Classical spins with Dzyaloshinskii–Moriya terms on the fcc lattice, with J₁ and D₁

The infinite fcc lattice consists of the integer points (x, y, z) with x + y + z even, with metric R² = x² + y² + z². Each site has a classical unit vector S in three dimensions, and each pair of class 1 has the energy J₁ S·S′ + D₁ n·(S×S′). For the separation (x, y, z) from S to S′, n is the shortest integer vector along it.

class | R² | example | pairs per site
1 | 2 | (0,0,0) to (1,1,0) | 6

Bound the ground-state energy per site, E₀, for (J₁, D₁) = (−1, −1), (1, −1), (−2, −1) and (3, 1).

Decimal bounds are rounded outwards (lower ones down, upper ones up). Gaps come from the printed bounds.

The Luttinger–Tisza method relaxes |S| = 1 on every site to ⟨|S|²⟩ = 1 on average. The energy is then a quadratic form in Fourier modes, so E₀ ≥ min λ(k), where λ is the lowest eigenvalue of Λ = ½ Σ M e^(ik·r), summed over the separations r, with M the matrix of a bond S·MS′. Here k·r = ux + vy + wz. The nonzero upper entries are
Λ(x,x) = Λ(y,y) = Λ(z,z) = 2J₁(cos u cos v + cos u cos w + cos v cos w)
Λ(x,y) = 2D₁(i cos u sin w + i cos v sin w)
Λ(x,z) = −2D₁(i cos u sin v + i sin v cos w)
Λ(y,z) = 2D₁(i sin u cos v + i sin u cos w)

Symmetric points of the zone, with some exact eigenvalues, are:
k₁ = (0°, 0°, 0°): 6J₁ (×3)
k₂ = (180°, 0°, 0°): −2J₁ (×3)
k₃ = (180°, 90°, 0°): −2J₁ (×3)
k₄ = (90°, 90°, 90°): 0 (×3)

For (−1, −1), the largest singular value of M is √3 in class 1, so term by term E₀ ≥ −6·√3 ≥ −10.40.
In floating point, λ = −6, 2, 2, 0 at the symmetric points. The least found is −7.6569, at k = (45°, 0°, 0°). A grid of N steps along each reciprocal period misses at most B(2π/N)²/8, where B sums bounds on Λ's second derivatives in those phases. With B = 21, the grids N = 8, 64, 8192 (refined only where needed, in interval arithmetic) each have the least λ = −7.65685, and so prove E₀ ≥ −9.3, −7.683, −7.6569, in 1 s.
Coplanar spins at azimuth k·r on the site at r, with k = (45°, 0°, 0°), all at polar angle 90° (as whenever none is given), turning right-handedly about (1,0,0) and averaged over a common phase, have energies per site, coupling by coupling, of (−4.8284, −2.8284) and E ≤ −7.6568. So −7.6569 ≤ E₀ ≤ −7.6568. Relative to the size of the upper bound, the gaps were 36% (terms) and 0.0013% (Luttinger–Tisza, all from the grid and rounding).

For (1, −1), the largest singular value of M is √3 in class 1, so term by term E₀ ≥ −6·√3 ≥ −10.40.
Here λ = 6, −2, −2, 0 at the symmetric points. The least found is −3.6569, at k = (135°, 0°, 0°). With B = 21, the grids N = 8, 64, 8192 each have the least λ = −3.65685, and so prove E₀ ≥ −5.3, −3.683, −3.6569, in 1 s.
Coplanar spins with k = (135°, 0°, 0°), turning right-handedly about (1,0,0) and averaged over a common phase, have energies (−0.8284, −2.8284) and E ≤ −3.6568. So −3.6569 ≤ E₀ ≤ −3.6568. The gaps were 184% (terms) and 0.0027% (Luttinger–Tisza, all from the grid and rounding).

For (−2, −1), the largest singular value of M is √6 in class 1, so term by term E₀ ≥ −6·√6 ≥ −14.70.
Here λ = −12, 4, 4, 0 at the symmetric points. The least found is −12.9443, at k = (26.6°, 0°, 0°). With B = 30, the grids N = 8, 64, 8192 have the least λ = −12.6921, −12.9420, −12.94427, and so prove E₀ ≥ −15.1, −12.979, −12.9443, in 2 s.
Coplanar spins, optimized in the 8-site cell with periods (1,0,1), (0,1,1), (5,5,−6) (directions not listed), have energies (−10.2426, −2.4495) and E ≤ −12.6921. Coplanar spins with k = (26.6°, 0°, 0°), turning right-handedly about (1,0,0) and averaged over a common phase, have energies (−11.1532, −1.7910) and E ≤ −12.9442. So −12.9443 ≤ E₀ ≤ −12.9442. The gaps were 14% (terms) and 0.00077% (Luttinger–Tisza, all from the grid and rounding).

For (3, 1), the largest singular value of M is √11 in class 1, so term by term E₀ ≥ −6·√11 ≥ −19.90.
Here λ = 18, −6, −6, 0 at the symmetric points. The least found is −6.6491, at k = (161.6°, 0°, 0°). With B = 39, the grids N = 8, 64, 8192 have the least λ = −6.5355, −6.6453, −6.6491, and so prove E₀ ≥ −9.6, −6.693, −6.6492, in 4 s.
Coplanar spins, optimized in the 7-site cell with periods (1,1,0), (1,−1,0), (1,0,7) (directions not listed), have energies (−4.8116, −1.7355) and E ≤ −6.5471. Coplanar spins with k = (−161.6°, 0°, 0°), turning right-handedly about (1,0,0) and averaged over a common phase, have energies (−5.3865, −1.2626) and E ≤ −6.6491. So −6.6492 ≤ E₀ ≤ −6.6491. The gaps were 199% (terms) and 0.0015% (Luttinger–Tisza, all from the grid and rounding).